Bounds on the magnetization curve of the spin-3/2 Heisenberg antiferromagnet on the Union Jack lattice, J = (1, 1)

Spins 3/2 sit on the infinite Union Jack lattice (the dual of the tiling 4.8²). Its 2D cell has two sites (A, B), and A(1,0) is A shifted by (1,0) cells. Each cell's six bonds form two symmetry classes:
class 1, J₁ = 1: A–A(1,0), A–A(0,1) (making a connected net)
class 2, J₂ = 1: A–B, A–B(1,0), A–B(0,−1), A–B(1,−1) (making a connected net)
H = Σ J Sᵢ·Sⱼ − h Σ Sᶻᵢ counts each bond once, with ħ = 1. Bound the ground-state energy per site e at every h ≥ 0, and the field h* at which all spins become polarized.

Decimal bounds and ranges are rounded outwards (lower ends down, upper ends up). Gaps come from the rounded bounds.

Let c₁, c₂ be the mean of ⟨S·S⟩ over each class, and m that of ⟨Sᶻ⟩, which by site letter is m = (1/2)m(A) + (1/2)m(B). Then e = c₁ + 2c₂ − hm. A piece with total spin T has Tᶻ ≤ T, so any rising line under its levels, plotted against T, is an operator inequality in Tᶻ. Averaged over the piece's symmetry copies, it holds for these means in any state. S₁, S₂, … are a piece's spins as listed, and a sum of spins shares its letter with its quantum number.

The bond A–A(1,0) has levels −15/4, −11/4, −3/4, 9/4 at T = 0, 1, 2, 3, so c₁ ≥ max[−15/4, 2m(A) − 15/4, 4m(A) − 19/4, 6m(A) − 27/4].
The bond A–B likewise gives c₂ ≥ max[−15/4, m(A) + m(B) − 15/4, 2m(A) + 2m(B) − 19/4, 3m(A) + 3m(B) − 27/4].
(a) On the triangle {A, B, A(0,1)}, T = S₁+S₂+S₃ gives S₁·S₂ + S₁·S₃ + S₂·S₃ = (1/2)T(T+1) − 45/8. Its lowest level for each T is −21/4, −15/4, −5/4, 9/4, 27/4 at T = 1/2, 3/2, 5/2, 7/2, 9/2, and Tᶻ averages to 2m(A) + m(B). So
  c₁ + 2c₂ ≥ max[−21/4, 3m(A) + (3/2)m(B) − 6, 5m(A) + (5/2)m(B) − 15/2, 7m(A) + (7/2)m(B) − 10, 9m(A) + (9/2)m(B) − 27/2].

Minimizing e under these, with c₁ ≤ 9/4, c₂ ≤ 9/4, |m(A)| ≤ 3/2 and |m(B)| ≤ 3/2, gives a broken line:
h | optimal c₁, c₂ | optimal m(A), m(B) | e ≥
0 to 6 | 1/4, −11/4 | −1/2, 3/2 | −21/4 − (1/2)h
6 to 10 | −1/4, −7/4 | 0, 3/2 | −15/4 − (3/4)h
10 to 14 | 1/4, −3/4 | 1/2, 3/2 | −5/4 − h
14 to 18 | 3/4, 3/4 | 1, 3/2 | 9/4 − (5/4)h
above 18 | 9/4, 9/4 | 3/2, 3/2 | 27/4 − (3/2)h
As e is concave in h, and its slope is at least −3/2, only the corners need proof, each by a positive combination of the inequalities:
  h = 0: e = (c₁ + 2c₂) ≥ −21/4
  h = 6: e = (3/2)(−m(B)) + (1/2)(2c₁ + 4c₂ − 6m(A) − 3m(B)) ≥ −9/4 − 6 = −33/4
  h = 10: e = (5/2)(−m(B)) + (1/2)(2c₁ + 4c₂ − 10m(A) − 5m(B)) ≥ −15/4 − 15/2 = −45/4
  h = 14: e = (7/2)(−m(B)) + (1/2)(2c₁ + 4c₂ − 14m(A) − 7m(B)) ≥ −21/4 − 10 = −61/4
  h = 18: e = (9/2)(−m(B)) + (1/2)(2c₁ + 4c₂ − 18m(A) − 9m(B)) ≥ −27/4 − 27/2 = −81/4

Trial states give upper bounds. In the cone state the spins have azimuth 0° at A, 180° at B in every cell, and one polar angle θ. So e ≤ −(9/4) sin²θ + (27/4) cos²θ − (3/2)h cos θ, which is least at cos θ = (1/12)h, up to 1.
State 1 has A down and the rest up: c₁ = 9/4, c₂ = −9/4 and m = 0, so e ≤ −9/4.
State 2 has all spins up: c₁ = 9/4, c₂ = 9/4 and m = 3/2, so e ≤ 27/4 − (3/2)h.

The pieces are added one at a time below. Gaps are relative to 2.250, the size of the trial energy at h = 0. The last column is what the inequalities allow once e is at most the trial energy, before that is rounded.
h | e ≥ from bonds | with (a) | e ≤ | gap | m over its saturated value
0 | −11.250 | −5.250 | −2.250 (state 1) | 133% | ≤ 0.60
5 | −11.750 | −7.750 | −3.812 (cone) | 175% | ≤ 0.85
10 | −14.750 | −11.250 | −8.500 (cone) | 122% | 0.21 to 0.98
15 | −19.250 | −16.500 | −15.750 (state 2) | 33% | 0.60 to 1.00

Above h = 18 the lower bound equals the polarized state's energy, so h* ≤ 18. The cone is lower than that state up to h = 12. Small tilts εu, with u = 1, 0 on A, B and reversed with each step along the first or second axis, do better. As Σ(uᵢ − uⱼ)² is 8 and 4 by class, they change a cell's energy by ε²/2 times hΣSᵢuᵢ² − ΣJSᵢSⱼ(uᵢ − uⱼ)² = (3/2)h − 27, which is negative for h < 18. So h* = 18 exactly.